The ground-state spin of Ni₉ as a gyroelongated square pyramid

All 9 sites are Ni²⁺ (s = 1). H = Σ J Sᵢ·Sⱼ over 20 bonds (model values, cm⁻¹):
J = 20 on 1–2, 1–4, 1–5, 1–6, 2–3, 2–6, 2–7, 3–4, 3–7, 3–8, 4–5, 4–8
J = −8 on 1–9, 2–9, 3–9, 4–9, 5–6, 5–8, 6–7, 7–8
Without diagonalizing, which total spin from 0 to 9 has the least energy E(S)? M is the total Sᶻ.

Bounds are rounded outwards (lower ones down, upper ones up). Differences and the percentage come from the printed bounds.

Lieb–Mattis fails on the loop 1–2–6–1, with its 3 antiferromagnetic bonds. A best collinear state turns 5, 6, 7, 8 down and frustrates 1–2, 1–4, 2–3, 3–4, for an energy −304 + 2×80 = −144 and |M| = 1.

S(A) sums the spins on the sites A, and a ⊗ b → c gives the sizes of two spins and of their sum. In a coupled state Sᵢ acts as gᵢS(A) (projection theorem), with g = 1 at first. Joining A to B adds the energy K times the product S(A)·S(B), where K = Σ J gᵢgⱼ over the bonds between them:
  Align S(1,3) to 2: g = 1/2.
  Align S(2,4) to 2: g = 1/2.
  Align S(5,6,7,8) to 4: g = 1/4, inner bonds −4×8×1 = −32.
  S(1,3) with S(2,4), 2 ⊗ 2 → 2: product (6 − 6 − 6)/2 = −3, K = 4×20×(1/2)×(1/2) = 20, energy −60; g scales by 1/2 and 1/2.
  S(1,2,3,4) with S₉, 2 ⊗ 1 → 3: product (12 − 6 − 2)/2 = 2, K = −4×8×(1/4) = −8, energy −16; g scales by (6 + 2)/12 = 2/3 and 1/3.
  S(1,2,3,4,9) with S(5,6,7,8), 3 ⊗ 4 → 1: product (2 − 12 − 20)/2 = −15, K = 8×20×(1/6)×(1/4) = 20/3, energy −100.
So min E ≤ −32 − 60 − 16 − 100 = −208, with S = 1. A matrix-product state certifies E(0) ≤ −224.07. Any sector with a lower bound above that is out.

Split H − 40M into solvable pieces, whose minima add up to a lower bound. M′ is a piece's own M:
  −8 S₁·S₉ is least at 1 ⊗ 1 → 2: 8×(−1) = −8; likewise S₂·S₉, S₃·S₉ and S₄·S₉
  −8 S₅·S₆ is least at 1 ⊗ 1 → 2: 8×(−1) = −8; likewise S₅·S₈, S₆·S₇ and S₇·S₈
  10 S(1,2,6)² − 20M′ is least at spin 0: 10×0 − 20×0 = 0; likewise S(1,4,5)², S(2,3,7)² and S(3,4,8)²
The pieces' fields total 2×20 = 40 on 1, 2, 3, 4; 20 on 5, 6, 7, 8; 0 on 9. The field missing on single spins costs at most 4×20×1 + 40×1 = 120. Subtract the squares' s(s+1) terms, 240. The sum is −4×8 − 4×8 − 120 − 240 = −424, so at M = S, E(S) ≥ −424 + 40S. That reaches −224.07 at S ≈ 4.998, and excludes S ≥ 5.

A moment bound minimizes ⟨H⟩ requiring only ⟨O†O⟩ ≥ 0 for spin polynomials O of a given degree (at degree 3, scalars and vectors on connected sites), and that S² acts as S(S+1) in the moments used. Optimality adds two facts about a sector's lowest state: ⟨[H, Sᵢ·Sⱼ×Sₖ]⟩ = 0, and ⟨[O, [H, O]]⟩ ≥ 0 for O = Σ c Sᵢ·Sⱼ. Certified bounds on E(S) (costs are for S = 0), with a dash where one wasn't run:
S | multiplets | degree 1 (8 moments, <0.1 s) ≥ | degree 2 (113, <0.1 s) ≥ | + optimality (113, 0.2 s) ≥ | + degree 3 (864, 2 s) ≥ | trial ≤
0 | 232 | −332.01 | −234.84 | −233.12 | −224.65 | −224.07
1 | 603 | −336.82 | −232.25 | −230.39 | −222.73 | −220.02
2 | 750 | −327.93 | −225.06 | −223.30 | – | –
3 | 672 | −314.60 | −213.30 | – | – | –
4 | 468 | −296.82 | −194.34 | – | – | –
5 | 258 | −274.60 | −161.23 | – | – | –
The spins not listed are already excluded.

Degree 1 removes none; degree 2 removes S = 3 and 4; optimality removes S = 2; degree 3 removes S = 1. E(0) is enclosed to 0.58 cm⁻¹ (0.26% of 224.07). So the ground state has S = 0, and not the collinear 1. The lowest level of another spin lies between −223.3 + 224.07 = 0.77 and −220.02 + 224.65 = 4.63 cm⁻¹ higher.

Uncertified, symmetrized ⟨Sᵢ·Sⱼ⟩ at S = 0 in the last relaxation (trial state in brackets), for one bond of each symmetry class: −0.07 (−0.06) on 1–2, −1.06 (−1.06) on 1–5, 0.68 (0.69) on 1–9, 0.87 (0.88) on 5–6.